Zero-point energy of ⁸⁵Rb¹³⁰Te from local energies

The ²Π state of ⁸⁵Rb¹³⁰Te, not rotating and with electron spin ignored, is modelled in cm⁻¹ on the whole line by

H = −0.3153 d²/dx² + V, V = 11840y² + 900y⁴, y = 1 − e⁻ˣ < 1.

Here x = 0.98(r − 3.367) for a bond length r in Å, and the reduced mass 51.348 u gives the kinetic coefficient K = 0.3153. V was fitted to CCSD(T)/def2-TZVPP energies from 3.08 to 3.80 Å (rms error 0.4 cm⁻¹ about its unrounded minimum) and made to keep a single well outside that range; the rounded numbers define H.

Enclose the lowest eigenvalue E₀, and test the spectroscopic formulas for ⁸⁵Rb¹³⁰Te against it. All claims are about this model, not about experiment.

Bounds, including any figure marked "at least", are rounded outwards (lower ones down, upper ones up). Slacks and percentages come from the printed numbers.

Expanding, V = 11840(x² − x³ + 0.6593x⁴ + …). Perturbation theory then gives levels Y₀₀ + ωₑ(v + ½) − ωₑxₑ(v + ½)², with ωₑ = 2√(0.3153·11840) = 122.1990507, ωₑxₑ = 0.2793494 and Dunham's constant Y₀₀ = 0.0089876.

A Morse curve D(y − η)² has levels (2v + 1)√(KD)(1 − η) − K(v + ½)². With D = 11845 and η = 0, V minus that curve is about −5y² + 900y⁴, which is at least −0.007 (lowest at y = 0.053). So

E₀ ≥ √(0.3153·11845) − 0.3153/4 − 0.007 ≥ 61.026.

For A = d/dx + W(y), H = K A†A + U with U = V − KW² + K(1 − y)dW/dy, so E₀ ≥ min U. A linear W repeats the Morse comparison. A term wy² in W keeps U bounded below for |w| < √(900/0.3153) = 53.4. Take

W = −0.5 + 193.82y,
U ≈ 61.0326 − 4.62y² + 900y⁴.

U has minima 61.0267 at y = −0.051 and 61.0267 at y = 0.051, so E₀ ≥ 61.026. That is no real gain over the Morse bound. It is still 0.013 under the best upper bound below, 61.03863240. In an uncertified grid solution the discarded K⟨A†A⟩ accounts for under 10⁻⁵ cm⁻¹, and the rest is the mean of U above the bound.

From above, take φ = exp(−193.5x − 194e⁻ˣ). Integrating by parts, 388⟨yⁿ⁺¹⟩ = (1 − n)⟨yⁿ⟩ + n⟨yⁿ⁻¹⟩, so ⟨y⟩ = 0.002577, ⟨y²⟩ = 0.00257731959, ⟨y³⟩ = 6.643×10⁻⁶ and ⟨y⁴⟩ = 1.98935×10⁻⁵. The kinetic energy is 0.3153·193.5/2, and

E₀ ≤ ⟨H⟩ ≈ 30.5052750 + 30.5154639 + 0.0179041, at most 61.038644.

The local energy Hφ/φ ≈ 61.0894 − 26.63y² + 900y⁴ has variance σ² = 0.0030210. Also V ≥ 11850y² − 0.1, which puts E₁ above 182.5. Temple's inequality, E₀ ≥ ⟨H⟩ − σ²/(E₁ − ⟨H⟩), then lowers ⟨H⟩ by 0.0030210/(182.5 − 61.038644) ≈ 0.0000249, to E₀ ≥ 61.038618.

Now multiply φ by a polynomial F(y). Any positive ψ gives Barta's bound E₀ ≥ min Hψ/ψ, which is the factorization with W = −ψ′/ψ; a linear program chooses F for it. Temple's bound uses the F of lowest energy (Ritz's). Each slack is the distance below 61.03863240, relative to the anharmonic shift |E₀ − ωₑ/2| = 0.0609.

degree ≤ | Barta | slack | Temple | slack | Ritz (upper) | time
0 | 60.892 | 241% | 61.038618 | 0.024% | 61.038644 | 100 ms
2 | 61.026 | 21% | 61.0386263 | 0.010% | 61.0386344 | 300 ms
4 | barely better | – | 61.03863232 | 0.00013% | 61.03863241 | 500 ms
6 | 61.03838 | 0.41% | 61.03863239 | 1.6×10⁻⁵% | 61.03863240 | 700 ms
8 | 61.0386275 | 0.0080% | 61.03863239 | 1.6×10⁻⁵% | 61.03863240 | 2.3 s

Barta's certificate for degree ≤ 6 is F = 1 + 0.0002012y + 0.080845y² + 0.0659y³ − 1.797y⁴ − 1.287y⁵ + 1.94y⁶. Its local energy dips to 61.038389 at y = −0.097, 61.038387 at y = −0.007 and 61.038386 at y = 0.079, while φ has an rms width of 0.051 in y. Sturm's theorem shows that neither F nor (H − 61.03838)(Fφ)/φ has a root with y ≤ 1.

Barta's bound passes Temple's for φ alone at degree 8. For ⁸⁵Rb¹³⁰Te the best enclosure is 61.03863239 ≤ E₀ ≤ 61.03863240 cm⁻¹. Hence ωₑ/2 = 61.0995 is too high by at least 0.060, ωₑ/2 − ωₑxₑ/4 = 61.02969 is too low by at least 0.0089 and ωₑ/2 − ωₑxₑ/4 + Y₀₀ = 61.0386756 is too high by at least 4.3×10⁻⁵.

Gaps and ratios use the printed bounds unless stated. Intermediate decimals and uncertified values are each rounded from full precision, but the tested formulas use the printed constants. The final lower bound is the table's at degree 6, and the worked certificates are lower rungs.